Proving Temple's hypothesis for ¹Σ⁺, ³Σ⁺ and ³Π in BLiH⁷⁺ (line with spacings R and 3R/2, R = 0.8 bohr)

Two electrons move in the continuum around fixed nuclei: Li, B and H lie on a line in that order, with spacings R and 3R/2, where R = 0.8. In atomic units Ĥ = h₁ + h₂ + 1/r₁₂, with h = −∇²/2 − 3/r_Li − 5/r_B − 1/r_H. Energies omit the nuclear repulsion, 15/0.8 + 5/1.2 + 3/2 ≈ 24.417. The point group is C∞v, of whose rotations about the z axis only multiples of 45° are used to sort the states. In each of the sectors ¹Σ⁺ (totally symmetric), ³Σ⁺ and ³Π (transforming like x), the levels are E₀ ≤ E₁ ≤ …, with each multiplet counted once. How much repulsion must a bound on E₁ keep for Temple's inequality to bound E₀?

Bounds are rounded outwards (lower ones and ρ down, upper ones up). Gaps and widths come from the printed numbers, and the gaps are rounded up.

For a normalized ψ of K symmetrized correlated Gaussians, λ = ⟨Ĥ⟩ is an upper bound and r = (Ĥ − λ)ψ is the residual. If λ < ρ ≤ E₁, then (Ĥ − E₀)(Ĥ − ρ) ≥ 0, which gives Temple's E₀ ≥ λ − ‖r‖²/(ρ − λ). Even with half its kinetic energy, h is certified to stay above −32. So with T the electrons' kinetic energy and any s > 0, Ĥ + c ≥ (T + s)/2 for c = 64 + s/2. Dividing the product by Ĥ + c discounts the residual's short wavelengths, and gives the weighted bound E₀ ≥ λ − μ(ρ + c)/(ρ − λ) for a certified μ ≥ 2⟨r|(T + s)⁻¹|r⟩. Both norms are rounded up far enough to cover the rounding of λ.

The states of h below −1.96 are counted by the eigenvalues above 1 of its Birman–Schwinger kernel. Expanding that in 1950 Sturmians, with a bound on the rest, shows that eigenvalue number 31 is at most 0.966, so there are only 30: 10×σ + 6×π + 3×δ + φ. Gaussian orbitals |i⟩ approximate those, and 3×σ + 2×π more, marked °, allow for correlation. Bounds on their residuals prove h ≥ Σ eᵢ|i⟩⟨i| − 1.96(1 − P), where P projects on all 37. These are the main ones used below, with their radius about the centre of charge, their mean inverse distance from each kind of centre (which shows where they sit) and their e:

orbital | √⟨r²⟩ | ⟨1/r_Li⟩ | ⟨1/r_B⟩ | ⟨1/r_H⟩ | e
1σ | 0.368 | 1.35 | 4.91 | 0.81 | −17.188
2σ | 0.764 | 3.24 | 1.60 | 0.56 | −10.500
1π | 0.881 | 1.14 | 1.46 | 0.68 | −6.858
3σ | 1.13 | 0.75 | 1.41 | 1.28 | −6.410
4σ | 1.2 | 1.18 | 1.09 | 0.84 | −4.963
5σ | 1.6 | 1.11 | 0.89 | 0.54 | −4.398
2π | 1.4 | 0.95 | 0.91 | 0.68 | −4.302
3π | 1.9 | 0.63 | 0.77 | 0.54 | −3.526
6σ | 2.0 | 0.59 | 0.85 | 0.93 | −3.433
9σ | 2.8 | 0.59 | 0.51 | 0.34 | −2.448
5π | 2.6 | 0.54 | 0.52 | 0.41 | −2.428
10σ | 3.4 | 0.36 | 0.48 | 0.50 | −2.049
7π° | 1.5 | 1.70 | 1.26 | 0.58 | −0.694
12σ° | 1.4 | 1.79 | 1.80 | 0.66 | −0.493
8π° | 1.4 | 1.01 | 2.32 | 0.68 | −0.058
13σ° | 1.4 | 0.98 | 4.18 | 0.85 | 0.370

Without repulsion a configuration has its bare energy, the sum of its e. A state with an electron outside P is only known to lie above −17.188 − 1.96 = −19.148, a ceiling on every bound from these orbitals. Bazley's projection restores part of the repulsion: by Cauchy–Schwarz, 1/r₁₂ is at least the operator that is (Q r₁₂ Q)⁻¹ on a set Q of configurations and 0 elsewhere, so that replacement lowers every level. A bound is set either by an eigenvalue of the matrix inside Q or by something left outside. Q starts from the lowest two configurations. Each later step adds the lowest one outside if that holds the bound down, and otherwise the one that gains most at that step. The first few give a certificate: with their bare energies D on a diagonal and a rounded matrix M ≥ Q r₁₂ Q, completing squares in D + M⁻¹ − x leaves as many negative ones as there are eigenvalues below x. That is done with the exact M⁻¹ and shown rounded, without terms under 0.0005, and rounding M and x can leave it a little below the table's row for the same configurations. The conclusions use each table's last row, and not these short certificates. Each table also shows how far below λ the two bounds on E₀ fall with that ρ, rounded up.

¹Σ⁺ has 13·14/2 (σ⊗σ) + 8·9/2 (π⊗π) + 3·4/2 (δ⊗δ) + 1·2/2 (φ⊗φ) = 134 configurations. With K = 256 (47 s), λ = −31.4785262, ‖r‖² = 2.46, s = 20, c = 74 and μ = 2.62×10⁻⁶.

added to Q | its bare energy | ρ set by | ρ | ρ − λ | Temple gap | weighted gap
nothing |  | 1σ 2σ | −27.688 | 3.7905262 | 0.649 | 0.0000321
(1σ)² | −17.188 − 17.188 = −34.376 | 1σ 2σ | −27.688 | 3.7905262 | 0.649 | 0.0000321
1σ 2σ | −17.188 − 10.500 = −27.688 | Q's matrix | −26.385 | 5.0935262 | 0.483 | 0.0000245
1σ 5σ | −17.188 − 4.398 = −21.586 | Q's matrix | −26.341 | 5.1375262 | 0.479 | 0.0000244
1σ 12σ° | −17.188 − 0.493 = −17.681 | Q's matrix | −26.309 | 5.1695262 | 0.476 | 0.0000242
1σ 9σ | −17.188 − 2.448 = −19.636 | Q's matrix | −26.278 | 5.2005262 | 0.474 | 0.0000241
(2σ)² | −10.500 − 10.500 = −21.000 | Q's matrix | −26.261 | 5.2175262 | 0.472 | 0.0000240
all 134 |  | Q's matrix | −26.164 | 5.3145262 | 0.463 | 0.0000236

Dropping the repulsion already gives ρ > λ. For the first three, with x = −26.343:

rows of M | rows of M⁻¹, to four decimals | diagonal of D + M⁻¹ − x
0.450  −0.104  −0.018 | 2.2979  0.3156  0.0675 | −5.7351
−0.104  0.801  −0.205 | 0.3156  1.3349  0.1778 | −0.0101
−0.018  −0.205  1.571 | 0.0675  0.1778  0.6605 | 5.4175

The quadratic form is about −5.735(v₁ − 0.055v₂ − 0.012v₃)² + 5.418(v₃ + 0.034v₂)² + 0.0012v₂². Outside Q nothing is below 1σ 3σ at −23.598, so E₁ ≥ −26.343, against the table's −26.341.

³Σ⁺ has 13·12/2 (σ⊗σ) + 8·7/2 (π⊗π) + 3·2/2 (δ⊗δ) = 109 configurations. With K = 256 (41 s), λ = −26.4278669, ‖r‖² = 2.36, s = 20, c = 74 and μ = 7.35×10⁻⁶.

added to Q | its bare energy | ρ set by | ρ | ρ − λ | Temple gap | weighted gap
nothing |  | 1σ 3σ | −23.598 | 2.8298669 | 0.834 | 0.0001310
1σ 2σ | −17.188 − 10.500 = −27.688 | 1σ 3σ | −23.598 | 2.8298669 | 0.834 | 0.0001310
1σ 3σ | −17.188 − 6.410 = −23.598 | Q's matrix | −22.663 | 3.7648669 | 0.627 | 0.0001003
1σ 6σ | −17.188 − 3.433 = −20.621 | Q's matrix | −22.628 | 3.7998669 | 0.622 | 0.0000994
1σ 13σ° | −17.188 + 0.370 = −16.818 | Q's matrix | −22.610 | 3.8178669 | 0.619 | 0.0000990
1σ 10σ | −17.188 − 2.049 = −19.237 | Q's matrix | −22.590 | 3.8378669 | 0.615 | 0.0000985
2σ 3σ | −10.500 − 6.410 = −16.910 | Q's matrix | −22.583 | 3.8448669 | 0.614 | 0.0000983
all 109 |  | Q's matrix | −22.555 | 3.8728669 | 0.610 | 0.0000977

Dropping the repulsion already gives ρ > λ. For the first three, with x = −22.63:

rows of M | rows of M⁻¹, to four decimals | diagonal of D + M⁻¹ − x
0.893  −0.030  0.001 | 1.1209  0.0327  0.0047 | −3.9371
−0.030  1.072  −0.301 | 0.0327  0.9785  0.1594 | 0.0105
0.001  −0.301  1.848 | 0.0047  0.1594  0.5671 | 2.5761

The quadratic form is about −3.937(v₁ − 0.008v₂ − 0.001v₃)² + 2.576(v₃ + 0.062v₂)² + 0.0009v₂². Outside Q nothing is below 1σ 4σ at −22.151, so E₁ ≥ −22.63, against the table's −22.628.

³Π has 13·8 (σ⊗π) + 8·3 (π⊗δ) + 3·1 (δ⊗φ) = 131 configurations. With K = 256 (60 s), λ = −22.798985, ‖r‖² = 2.38, s = 20, c = 74 and μ = 3.21×10⁻⁵. This ψ also reaches ³Φ, which Bazley's bound puts above −19.148.

added to Q | its bare energy | ρ set by | ρ | ρ − λ | Temple gap | weighted gap
nothing |  | 1σ 2π | −21.490 | 1.308985 | 1.82 | 0.001288
1σ 1π | −17.188 − 6.858 = −24.046 | 1σ 2π | −21.490 | 1.308985 | 1.82 | 0.001288
1σ 2π | −17.188 − 4.302 = −21.490 | Q's matrix | −20.729 | 2.069985 | 1.15 | 0.000827
1σ 5π | −17.188 − 2.428 = −19.616 | 1σ 3π | −20.714 | 2.084985 | 1.15 | 0.000821
1σ 3π | −17.188 − 3.526 = −20.714 | Q's matrix | −20.705 | 2.093985 | 1.14 | 0.000817
1σ 7π° | −17.188 − 0.694 = −17.882 | Q's matrix | −20.683 | 2.115985 | 1.13 | 0.000809
1σ 8π° | −17.188 − 0.058 = −17.246 | Q's matrix | −20.680 | 2.118985 | 1.13 | 0.000808
all 131 |  | Q's matrix | −20.665 | 2.133985 | 1.12 | 0.000803

Dropping the repulsion already gives ρ > λ. For the first three, with x = −20.706:

rows of M | rows of M⁻¹, to four decimals | diagonal of D + M⁻¹ − x
0.921  −0.067  −0.012 | 1.0903  0.0593  0.0142 | −2.2497
−0.067  1.322  −0.374 | 0.0593  0.7933  0.1197 | 0.0093
−0.012  −0.374  2.485 | 0.0142  0.1197  0.4205 | 1.5105

The quadratic form is about −2.250(v₁ − 0.026v₂ − 0.006v₃)² + 1.511(v₃ + 0.079v₂)² + 0.0013v₂². Outside Q nothing is below 1σ 3π at −20.714, so E₁ ≥ −20.714.

Below, E₀ is enclosed by λ and the smallest gap. Separate Ritz calculations bound E₁ from above. The width of E₀'s enclosure is given relative to the ionization energy (the ion's ground energy, from a separate trial function, less this level's upper bound: −17.182 + 31.478 = 14.296 for ¹Σ⁺, −17.182 + 26.427 = 9.245 for ³Σ⁺, −17.182 + 22.798 = 5.616 for ³Π).

sector | leading configurations of E₀ → E₁ (uncertified) | E₀ | width | E₁ | E₁ − E₀
¹Σ⁺ | (1σ)² (98%) → 1σ 2σ (98%) | [−31.4785498, −31.4785262] | 0.00017% | [−26.164, −26.056] | [5.314, 5.423]
³Σ⁺ | 1σ 2σ (over 99%) → 1σ 3σ (98%) | [−26.4279646, −26.4278669] | 0.0011% | [−22.555, −22.529] | [3.872, 3.899]
³Π | 1σ 1π (98%) → 1σ 2π (98%) | [−22.799788, −22.798985] | 0.014% | [−20.665, −20.627] | [2.133, 2.173]

The second Ritz value of ψ's Gaussians, −22.513 in ³Σ⁺ and −20.616 in ³Π, is above E₁ and would be a false ρ. The lowest triplet is ³Σ⁺, as the same methods give ³Π ≥ −22.799788, ³Δ ≥ −20.258 and at least −19.148 in every other sector.